Slowest relaxation of a stirred mixture of 3 species

N particles react by
2A ⇌ A + C, k = 2 forward, 4 back
2A ⇌ B + C, k = 3 forward, 12 back
A + B ⇌ 2C, k = 2 forward, 4 back
A + C ⇌ 2B, k = 1 forward, 2 back
A + C ⇌ B + C, k = 1 forward, 2 back
A + C ⇌ 2C, k = 2 forward, 4 back
at rates k·nn′/N, or k·n(n − 1)/N for like reactants. Bound the master equation's least nonzero decay rate Δ, over all compositions, as N → ∞.

All bounds are rounded outwards (lower ones down, upper ones up). The percentage width comes from the printed bounds.

Write dp/dt = −Hp/N. Detailed balance holds at A:B:C = 2:1:1, so H is similar to a sum of positive terms hᵢⱼ, one for each pair of particles. Two particles: H = [[10,0,−4,0,−12,0], [0,2,0,0,0,−8], [−4,0,8,−4,−2,−8], [0,0,−1,4,0,0], [−6,0,−1,0,14,0], [0,−2,−2,0,0,16]] on AA,AB,AC,BB,BC,CC. So a pair term has norm at most 20.957.

Upper bounds. The fractions obey a′ = −8a² − 2ab + 2b² + 26bc + 8c², b′ = 3a² − 2ab + 3ac − 4b² − 14bc + 4c², c′ = 5a² + 4ab − 3ac + 2b² − 12bc − 12c². Near an equilibrium, linear observables are eigenfunctions up to an error of order 1/√N, so each nonzero eigenvalue x of the linearized dynamics is at least Δ. Its matrix is minus the Jacobian. For example, by composition A:B:C,
2:1:1 has [[34,−26,−42], [−13,26,0], [−21,0,42]]/4, x(2x² − 51x + 273) = 0, so Δ ≤ (51 − √417)/4 ≤ 7.6449.

Lower bounds. H² sums products of pair terms that coincide (≥ 0), share one particle (T) or are disjoint (R ≥ 0). If T + tR ≥ κH for n particles and some fixed t, averaging over the n-subsets of N particles gives T + tR(n − 3)/(N − 3) ≥ κH(N − 2)/(n − 2). For large N the left side is at most H², so Δ ≥ κ/(n − 2). For n = 3, κ is the least generalized eigenvalue away from the zero mode. On the class of connected states on which H acts:
AAA,AAB,AAC,ABB,ABC,ACC,BBB,BBC,BCC,CCC: H = [[30,0,−8,0,−12,0,0,0,0,0], [0,14,0,0,−4,−8,0,−24,0,0], [−12,0,26,−4,−2,−16,0,0,−24,0], [0,0,−2,8,0,0,0,0,−8,0], [−18,−4,−2,0,24,0,−12,−4,−8,−24], [0,−4,−8,0,0,32,0,−4,−4,−24], [0,0,0,0,−1,0,12,0,0,0], [0,−6,0,0,−1,−2,0,32,0,0], [0,0,−6,−4,−2,−2,0,0,44,0], [0,0,0,0,−2,−4,0,0,0,48]], T = [[648,48,−304,16,−352,96,144,48,288,288], [72,160,40,0,−68,−176,0,−496,32,288], [−456,40,664,8,88,−568,24,56,−1008,336], [12,0,4,44,2,40,0,0,−224,0], [−528,−68,88,4,500,144,−288,−136,−304,−1296], [72,−88,−284,40,72,804,0,−112,−120,−1344], [18,0,2,0,−24,0,96,0,0,24], [18,−124,14,0,−34,−56,0,620,4,48], [108,8,−252,−112,−76,−60,0,4,1308,72], [36,24,28,0,−108,−224,24,16,24,1584]], κ = 1.168
So Δ ≥ 1.16.

Lower bounds on Δ as n grows. Knabe's version uses only the n-particle gap ε and the pair term's norm, and the other columns are κ/(n − 2):
n | largest matrix | gap ε of H ≥ | Knabe (ε − 20.957)/(n − 2) | t = 0 | t = 1 | t = 100 | seconds
3 | 10 | 6.344 | none | 1.16 | 1.16 | 1.16 | 0.02
4 | 15 | 14.59 | none | 2.67 | 4.48 | 7.563 | 0.02
5 | 21 | 25.7 | 1.581 | 3.57 | 6.01 | 7.607 | 0.03
7 | 36 | 43.28 | 4.4646 | 4.49 | 6.64 | 7.626 | 0.03
10 | 66 | 66.37 | 5.67 | 5.02 | 7.00 | 7.634 | 0.04
15 | 136 | 104.6 | 6.43 | 5.31 | 7.24 | 7.6389 | 0.08
25 | 351 | 181.2 | 6.96 | 5.45 | 7.41 | 7.6415 | 0.7

So 7.6415 ≤ Δ ≤ 7.6449, a width of 0.044% of the upper bound. A worst state (uncertified) at n = 25, t = 100 has mean composition 48:27:25%, against 50:25:25% for the best equilibrium above.